Eleven strictly correlated electrons in a three-dimensional harmonic dot

In continuous three-dimensional space, eleven electrons have the angle-averaged density ρ of oscillator orbitals of unit length. By radial nodes and angular momentum, the occupations are 1 in (0, 0), 3 in (0, 1), 1 in (1, 0), 5 in (0, 2) and 1 in (1, 1). Pairs at distance d repel with w = 1/d. V is the least mean repulsion of any plan, a joint distribution of the 11 positions with density ρ.

Bounds on V are rounded outwards (lower ones down, upper ones up), and percentages come from the printed numbers unless stated otherwise. Each ⟨1/r⟩_k is rounded up.

A simple plan puts electron k in the k-th concentric shell of unit charge, in a random direction. By Newton's theorem it sees the inner ones as central charges, so V ≤ Σ(k − 1)⟨1/r⟩_k ≤ 1·1.03 + 2·0.843 + 3·0.736 + 4·0.662 + 5·0.604 + 6·0.556 + 7·0.513 + 8·0.471 + 9·0.428 + 10·0.364 ≤ 28.8.

Upper bounds. The mean number N(r) within r is 1, 2, … at r = 0.846, 1.09, 1.28, 1.44, 1.59, 1.73, 1.88, 2.03, 2.22, 2.48. Cut ρ into 2200 thin shells of equal weight, deal them into 200 equally likely configurations, optimize each one's angles and rotate it at random. Placing electrons at N(r) = t, 1 + t, 2 + t, … for 0 < t < 1 gives V ≤ 24.1973, the zigzag t, 2 − t, 2 + t, 4 − t, 4 + t, … gives 24.1559, and annealing the deal gives 24.1469 (8 s).

Lower bounds. Suppose w ≥ g = u(r) + u(r′) + Σ_{l≤L} K_l(r, r′) P_l(cos θ) at all radii and mutual angles θ, where each kernel K_l is positive semidefinite. Summed over all pairs and self-pairs, its term is a sum of squared multipole moments, which average at least those of ρ (zero for l > 0). So V ≥ 10∫ρu + ½∬ρρK₀ − ½Σ∫ρK_l(r, r). A semidefinite program finds g in 20 radial splines, and interval arithmetic checks it everywhere, lowering it slightly where needed. Gaps to the best plan are relative to its repulsion:
L | unknowns | V ≥ | gap | time | g at r = r′ = 1.7
0 | 210 | 17.6403 | 27% | 5 s | 0.294
1 | 420 | 22.8807 | 5.2% | 10 s | 0.414 + 0.179 cos θ
2 | 630 | 23.8360 | 1.3% | 10 s | 0.451 + 0.232 cos θ + 0.075 P₂
3 | 840 | 24.1165 | 0.13% | 11 s | 0.475 + 0.276 cos θ + 0.126 P₂ + 0.039 P₃
4 | 1050 | 24.1212 | 0.11% | 15 s | 0.479 + 0.283 cos θ + 0.136 P₂ + 0.046 P₃ + 0.006 P₄
6 | 1470 | 24.1215 | 0.11% | 20 s | 0.479 + 0.284 cos θ + 0.136 P₂ + 0.047 P₃ + 0.006 P₄
Terms of g under 0.0005 in size are left out.

So 24.1215 ≤ V ≤ 24.1469. What follows is uncertified. In the best plan, multipole fluctuations account for 4% of the unrounded gap (l = 1), 4% (l = 2), 5% (l = 3) and 7% (l = 4). The rest is any other l, w − g on the plan's pairs, and discretization.

The bound's derivative approximates the Kantorovich potential v = δV/δρ; a trap −v would balance the repulsion. The last three columns are averages over the best plan, for an electron at r and for the count within r:
r | N(r) | ρ | v − v(2.9) | r² × outward force | distance to nearest neighbour | count's variance
0.48 | 0.20 | 0.42 | 3.05 | 0.17 | 1.5 | 0.16
0.7 | 0.59 | 0.39 | 2.85 | 0.50 | 1.5 | 0.24
1 | 1.58 | 0.34 | 2.50 | 1.35 | 1.5 | 0.24
1.2 | 2.55 | 0.30 | 2.21 | 2.11 | 1.5 | 0.52
1.4 | 3.74 | 0.26 | 1.91 | 2.99 | 1.5 | 0.22
1.6 | 5.09 | 0.22 | 1.61 | 3.87 | 1.6 | 0.64
1.7 | 5.79 | 0.19 | 1.46 | 4.31 | 1.6 | 0.55
1.9 | 7.16 | 0.14 | 1.17 | 5.10 | 1.7 | 1.49
2.1 | 8.38 | 0.10 | 0.898 | 5.80 | 1.8 | 1.01
2.3 | 9.35 | 0.063 | 0.643 | 6.46 | 1.8 | 0.25
2.6 | 10.30 | 0.026 | 0.300 | 7.23 | 1.9 | 0.31
2.9 | 10.76 | 0.0089 | 0 | 7.80 | 2.3 | 0.18

How closely the rounded series for g follow w at r = r′ = 1.7:
θ | w | L = 1 | L = 2 | L = 4 | L = 6
15° | 2.253 | 0.587 | 0.743 | 0.916 | 0.918
30° | 1.136 | 0.569 | 0.699 | 0.824 | 0.825
45° | 0.769 | 0.541 | 0.634 | 0.703 | 0.703
60° | 0.588 | 0.504 | 0.558 | 0.582 | 0.582
75° | 0.483 | 0.460 | 0.481 | 0.483 | 0.483
90° | 0.416 | 0.414 | 0.414 | 0.413 | 0.413
105° | 0.371 | 0.368 | 0.361 | 0.368 | 0.368
120° | 0.340 | 0.325 | 0.326 | 0.339 | 0.339
150° | 0.304 | 0.259 | 0.297 | 0.304 | 0.303
180° | 0.294 | 0.235 | 0.294 | 0.292 | 0.290

Each program's dual is a relaxed pair distribution. In any plan 11 + 2⟨Σ_{i<j} P_l(cos θ)⟩ is a mean square, but these distributions need to keep it nonnegative only for l ≤ L:
l | L = 1 | L = 2 | L = 4 | L = 6 | plan
1 | 0.2 | 0.1 | 0.03 | 0.03 | 0.1
2 | −40 | 1.1 | 1.3 | 1.3 | 1.4
3 | 26 | −30 | 0.7 | 0.8 | 0.8
4 | 44 | 53 | 1.0 | 1.0 | 2.0
5 | −6 | 1.2 | 32 | 32 | 35
6 | −10 | 28 | 13 | 14 | 12

Some of the plan's configurations, as radii and angles from the outermost, with their repulsion before rounding:
3.1 at 0°, 1.9 at 137°, 1.9 at 91°, 1.8 at 92°, 1.8 at 87°, 1.8 at 132°, 1.8 at 132°, 1.3 at 55°, 1.2 at 51°, 1.2 at 51°, 0.38 at 172°: repulsion 24.3
2.7 at 0°, 2.3 at 147°, 2.0 at 79°, 2.0 at 94°, 2.0 at 93°, 1.6 at 128°, 1.6 at 129°, 1.4 at 60°, 1.1 at 52°, 1.1 at 52°, 0.55 at 144°: repulsion 24.2
2.4 at 0°, 2.3 at 139°, 2.3 at 139°, 2.1 at 75°, 1.7 at 72°, 1.7 at 73°, 1.5 at 83°, 1.4 at 83°, 1.1 at 136°, 0.94 at 132°, 0.66 at 11°: repulsion 24.2
2.7 at 0°, 2.3 at 141°, 2.3 at 137°, 2.1 at 75°, 1.7 at 73°, 1.7 at 71°, 1.4 at 85°, 1.4 at 81°, 1.1 at 136°, 0.91 at 131°, 0.75 at 10°: repulsion 24.1
2.7 at 0°, 2.6 at 166°, 2.1 at 103°, 2.0 at 91°, 2.0 at 74°, 1.5 at 63°, 1.5 at 119°, 1.3 at 128°, 1.1 at 54°, 0.97 at 46°, 0.82 at 137°: repulsion 24.0